Diffusion coefficient of a lattice gas whose particles have two internal states

Each site of an infinite chain is empty (0) or holds one particle, in state X or Y. Strings of adjacent sites change at these rates, which add where two rules make the same change:
X0 ⇌ 0X: 1 both ways
XY ⇌ YX: 2 both ways
X ⇌ Y: 1/4 both ways
XY ⇌ YY: 1 both ways
YX ⇌ YY: 1 both ways
In equilibrium the sites are independent, and 0, X, Y have probabilities 1/3, 1/3, 1/3. Particles are conserved, so there is no gap: if nothing else is conserved, hydrodynamics predicts that a wave of small wave number k relaxes at the rate Dk². Bound the Green–Kubo coefficient D.

Bounds are rounded outwards (lower ones down, upper ones up). Percentages come from the printed bounds, and the one after “at least” is rounded down.

The density is 2/3, and the particle number's variance per site is χ = 2/9. By the Varadhan–Spohn formula, Dχ is the infimum of ΣPc(d + δG)². The sum is over the forward moves, of probability P, rate c and particle displacement d, and δG is the change in any weighted count G of local patterns. G = 0 gives Dχ ≤ (1/9) = 1/9, so D ≤ 1/2.

Upper bounds. Let N count a pattern, with * for any site. Scaling one count optimally removes b²/A, where b = ΣPc·d·δG and A = ΣPc·δG². For G = N(XY) − N(YX), the flux Pc splits by (d, δG), apart from (0, 0), as (0, −2): 2/81, (0, −1): 25/162, (0, 1): 1/18, (1, 0): 4/81, (1, 1): 4/81, (1, 2): 1/81. The distinct gains from a pattern of up to 3 sites that contains no 0, alone or less its mirror image:
G | b | A | D ≤
N(XY) | 1/27 | 25/81 | 0.4800
N(XXY) | 1/81 | 385/2916 | 0.4949
N(XYY) | 1/81 | 553/2916 | 0.4964
N(XY) − N(YX) | 2/27 | 11/27 | 0.4394
N(XXY) − N(YXX) | 2/81 | 7/54 | 0.4789
N(XYY) − N(YYX) | 2/81 | 103/486 | 0.4871
Together, N(XY) − N(YX), N(XXY) − N(YXX) and N(X*Y) − N(Y*X) have A = [[198,18,−72], [18,63,50], [−72,50,210]]/486 and b = (2/27, 2/81, 0). The weights −A⁻¹b = (−0.186, −0.107, −0.0383) remove b·A⁻¹b, and give D ≤ 0.4262.

Lower bounds. Take other reversible rates a, of either sign, on the same moves, such that forward minus backward rates in a window equal h(window less its last site) − h(window less its first). Then ΣPa·δG = 0 for every G, and Cauchy–Schwarz gives Dχ ≥ (ΣPad)²/Σ(Pa²/c).
With each rule padded to 2 sites (an odd extra site goes on the right), take a = 5 for X0→0X (c = 1), 4 for XY→YX (c = 2), 1 for XY→YY (c = 5/4), −1 for YX→YY (c = 1), and otherwise 0. Here c counts only the rules as padded. Then h = 5[X], where brackets test a pattern. So Dχ ≥ (5/9)²/(58/15), and D ≥ 125/348.
With each rule padded to 3 sites (an odd extra site goes on the right), take a = 7 for X00→0X0 (c = 1), 7 for X0X→0XX (c = 1), 7 for X0Y→0XY (c = 1), 4 for XY0→YX0 (c = 2), 4 for XYX→YXX (c = 2), 4 for XYY→YXY (c = 2), 1 for 0XX→0YX (c = 1/4), 1 for 0XY→0YY (c = 1/4), −1 for XX0→XY0 (c = 1/4), −2 for YX0→YY0 (c = 5/4), −1 for YXX→YYX (c = 5/4), −1 for YXY→YYY (c = 5/4), 1 for XY0→YY0 (c = 1), 1 for XYX→YYX (c = 1), 1 for XYY→YYY (c = 1), and otherwise 0. Here c counts only the rules as padded. Then h = 7[X*] − [XX] − [XY] + [YX] + [YY]. So Dχ ≥ (7/9)²/(106/15), and D ≥ 245/636.

Optimizing over all patterns, or all such rates, within a window:
sites | independent choices of a | D ≥ | D ≤ | seconds
2 | 2 | 0.3593 | 0.4394 | <0.01
3 | 6 | 0.3858 | 0.4261 | 0.01
4 | 19 | 0.4046 | 0.4225 | 0.08
5 | 55 | 0.4124 | 0.4215 | 0.7
6 | 168 | 0.4169 | – | 1

So 0.4169 ≤ D ≤ 0.4215, a width of 1.1% of the upper bound. The uncorrelated estimate G = 0 is too high by at least 18%. With the same rates at other densities (a on 5 sites, G on 4):
density | bound from G = 0 | D ≥ | D ≤
2/11 | 0.5000 | 0.4828 | 0.4836
2/5 | 0.5000 | 0.4569 | 0.4598
6/7 | 0.5000 | 0.3651 | 0.3884
18/19 | 0.5000 | 0.3348 | 0.3695